Completing the square for HeH₄⁵⁺ as a centred trigonal pyramid

Nucleus 1 (charge 1) is at (0,0,0); nuclei 2–4 (charge 1) are at height z = 0, 0.8 from the z axis, at azimuths 0°, 120° and 240°; nucleus 5 (charge 2) is at (0,0,0.96). They are held fixed. An electron in ℝ³, at distances r₁, …, r₅ from them, has H = −½Δ − 1/r₁ − 1/r₂ − 1/r₃ − 1/r₄ − 2/r₅ in atomic units. We bound its ground energy E from below by an inequality that holds point by point.

Bounds are rounded outwards (lower ones down, upper ones up). Gaps, and the percentages of them closed, come from the printed numbers.

For any real vector field F, ‖∇ψ + Fψ‖² ≥ 0 shows that E is at least the infimum of W = V + ½div F − ½|F|², V being H's potential. With unit vectors uᵢ pointing away from the nuclei, div uᵢ = 2/rᵢ. So F = u₁ + u₂ + u₃ + u₄ + 2u₅ cancels V exactly, but reaches |F| = 6 far away and proves only E ≥ −18.

The point group C₃v makes the sites within {2–4} equivalent. The distances are
site | to 1 | to 2 | to 3 | to 4 | to 5
1 | 0 | 0.8 | 0.8 | 0.8 | 0.96
2 | 0.8 | 0 | 1.39 | 1.39 | 1.25
5 | 0.96 | 1.25 | 1.25 | 1.25 | 0

Keep those cusps but let F = Σ fᵢuᵢ weaken with tᵢ = rᵢ/(rᵢ + 1). Then V + ½div F = Σ [(fᵢ − Zᵢ)/rᵢ + ½uᵢ·∇fᵢ], Zᵢ being the charges. Tuning the coefficients, and then searching among round ones nearby, gives
f₁ = 1 − 2t₁ − 0.5t₁² + 1.5t₁(t₂+t₃+t₄) + 4.5t₁t₅,
f₂ = 1 − 1.5t₂ − 3.5t₂² + t₂t₁ + 0.5t₂(t₃+t₄),
f₅ = 2 − 2.5t₅ − 3t₅² + 2t₅t₁ + t₅(t₂+t₃+t₄),
and the others by symmetry. Far away every t is 1, so Σ fᵢ = 7.5 + 3×(−2) + 1.5 = 3 and W = −4.5. At some nearer points, in floating point, with W from the two rounded columns before it:
point | all tᵢ | all fᵢ | V + ½div F | ½F² | W
centroid | 0.16 0.45 0.45 0.45 0.43 | 1.31 −0.11 −0.11 −0.11 1.08 | −5.815 | 0.011 | −5.826
midway 1–2 | 0.29 0.29 0.51 0.51 0.51 | 1.61 0.51 −0.34 −0.34 0.91 | −4.835 | 0.775 | −5.610
midway 1–5 | 0.32 0.48 0.48 0.48 0.32 | 1.48 −0.15 −0.15 −0.15 1.55 | −5.805 | 0.048 | −5.853
midway 2–5 | 0.38 0.38 0.54 0.54 0.38 | 1.66 0.26 −0.36 −0.36 1.45 | −4.974 | 0.885 | −5.859
midway 2–3 | 0.29 0.41 0.41 0.55 0.51 | 1.63 0.11 0.11 −0.48 0.93 | −4.608 | 1.504 | −6.112
At a nucleus W stays finite, but can depend on the direction of approach: −5.71 ± 0.22 at 1, −4.85 ± 0.72 at 2 and −5.80 ± 0.39 at 5. The lowest value that a search finds is −6.203, at the distances 0.72, 0.79, 1.5, 0.79, 0.98 from the nuclei. Points prove nothing between them, so interval arithmetic covers space, up to symmetry, with about 60000 boxes, and proves W ≥ −6.21 in all of them and beyond. Hence E ≥ −6.21.

W is concave in the coefficients, so tuning them is a convex problem. The proved floors below come from unrounded coefficients, tuned with a penalty on their size and a margin far away to spare boxes; the last column is the optimum without those, on sample points and uncertified. If ten million boxes give no proof, the penalty is raised, and the table counts only the last try. Gaps are measured from the top of −5.9388 ≤ E ≤ −5.9354, which 16 Sturmian shells give in 2.5 s.
terms in fᵢ | coefficients | E ≥ | gap/(−E) | boxes | time | optimum
tᵢ | 3 | −9.07 | 53% | 2000 | 0.1 s | −9.04
up to tᵢ² | 6 | −7.93 | 34% | 7000 | 0.3 s | −7.86
up to tᵢ⁴ | 12 | −6.76 | 14% | 3000000 | 4.3 s | −6.66
up to tᵢ², tᵢtⱼ | 13 | −6.04 | 1.8% | 1000000 | 5.9 s | −6.03
up to tᵢ³, tᵢtⱼ | 16 | −6.028 | 1.6% | 1000000 | 5.4 s | −6.023
up to tᵢ⁴, tᵢtⱼ, tᵢ²tⱼ, tᵢtⱼ² | 33 | −6.016 | 1.4% | 1000000 | 4.4 s | −5.957

From the optimum −7.86, two more powers of tᵢ close 62% of the gap, and the products tᵢtⱼ instead close 95%. Leaving out one product and its symmetric partners lowers the optimum −6.03 to −6.18 for t₁t₅ (0.96 apart), −6.14 for t₂t₅ (1.25 apart), −6.12 for t₁t₂ (0.8 apart) and −6.10 for t₂t₃ (1.39 apart).